A renormalized lower bound for a spin-½ chain with XYY and Z terms

Each site n ∈ ℤ has a spin ½, with Pauli matrices Xₙ, Yₙ, Zₙ, and

H = Σₙ [−XₙYₙ₊₁Yₙ₊₂ + 0.5 Zₙ].

Bound the ground-state energy per site, e, by consistent marginals that a matrix-product tensor compresses.

Bounds are rounded outwards (lower ones down, upper ones up). Gaps come from the printed numbers.

Take the matrix-product state with A(↑) = [[2, −4], [4, 4]] and A(↓) = [[8, 1], [−1, −1]]. On the entries 11, 12, 22 of a symmetric M, its transfer map M → ΣAMAᵀ is [[68, 0, 17], [0, −17, −17], [17, 34, 17]], with leading eigenvalue 72.65. Contracting with the left and right fixed points [[0.785, 0.041], [0.041, 0.215]] and [[0.785, −0.041], [−0.041, 0.215]] (shown rounded) gives ⟨XₙYₙ₊₁Yₙ₊₂⟩ = 0.3374 and ⟨Zₙ⟩ = −0.6203, so e ≤ −0.6475. Bond dimension χ = 48 gives e ≤ −0.7416. The best product state found has −0.5000, which puts the correlation energy at about 0.2416. Gaps to −0.7416, in brackets below, are fractions of that.

Minimizing the energy over density matrices of a window whose left and right marginals agree gives e ≥ −1.119 on 3 sites (156%), −0.822 on 4 (33%), −0.764 on 5 (9.3%), −0.764 on 6 (9.3%) and −0.7442 on 7 (1.1%), the last in 3 s.

Beyond six sites, keep only ω = (1⊗W⊗1)ρ(1⊗W⊗1)ᵀ, of side 4χ², where W sends the inner spins to the product of their matrices: ↑↑ → [[−12, −24], [24, 0]], ↑↓ → [[20, 6], [28, 0]], ↓↑ → [[20, −28], [−6, 0]], ↓↓ → [[63, 7], [−7, 0]], and so on. If R and L multiply in one more spin's matrix on the right and on the left, the next length's ω′ ⪰ 0 has tr_right ω′ = (1⊗R)ω(1⊗R)ᵀ and tr_left ω′ = (L⊗1)ω(L⊗1)ᵀ. The true state meets all these conditions whatever the tensor, so each entry below is a lower bound on e. A column ends when it stalls, closes the gap or grows costly.

sites | side of ρ | the tensor above | a χ = 3 tensor with energy −0.7400 | a χ = 4 tensor with energy −0.7402
8 | 256 | −0.7516 (4.1%), 0.4 s | −0.7443 (1.1%), 1 s | −0.7442 (1.1%), 5 s
12 | 4096 | −0.7515 (4.1%), 0.6 s | −0.7433 (0.70%), 3 s | −0.7430 (0.58%), 18 s
16 | 65536 | not run | −0.7432 (0.66%), 4 s | −0.7429 (0.54%), 36 s
24 | 2²⁴ | not run | −0.7432 (0.66%), 8 s | −0.7429 (0.54%), 80 s

Compression leaves a gap of 0.0013 at best in this table, 2.0 times smaller than the 0.0026 of seven full sites. A random χ = 2 tensor gives −0.7483 (2.8%) on 12 sites, which beats the tensor above there. Altogether −0.7429 ≤ e ≤ −0.7416. The lower bound comes from the table's entry for 24 sites and χ = 4, and the upper from the state with χ = 48, by separate certificates that are not printed.

uncertified mean | optimum on 24 sites, χ = 4 | a trial state of large χ
XₙYₙ₊₁Yₙ₊₂ | 0.3874 | 0.3823
Zₙ | −0.7110 | −0.7187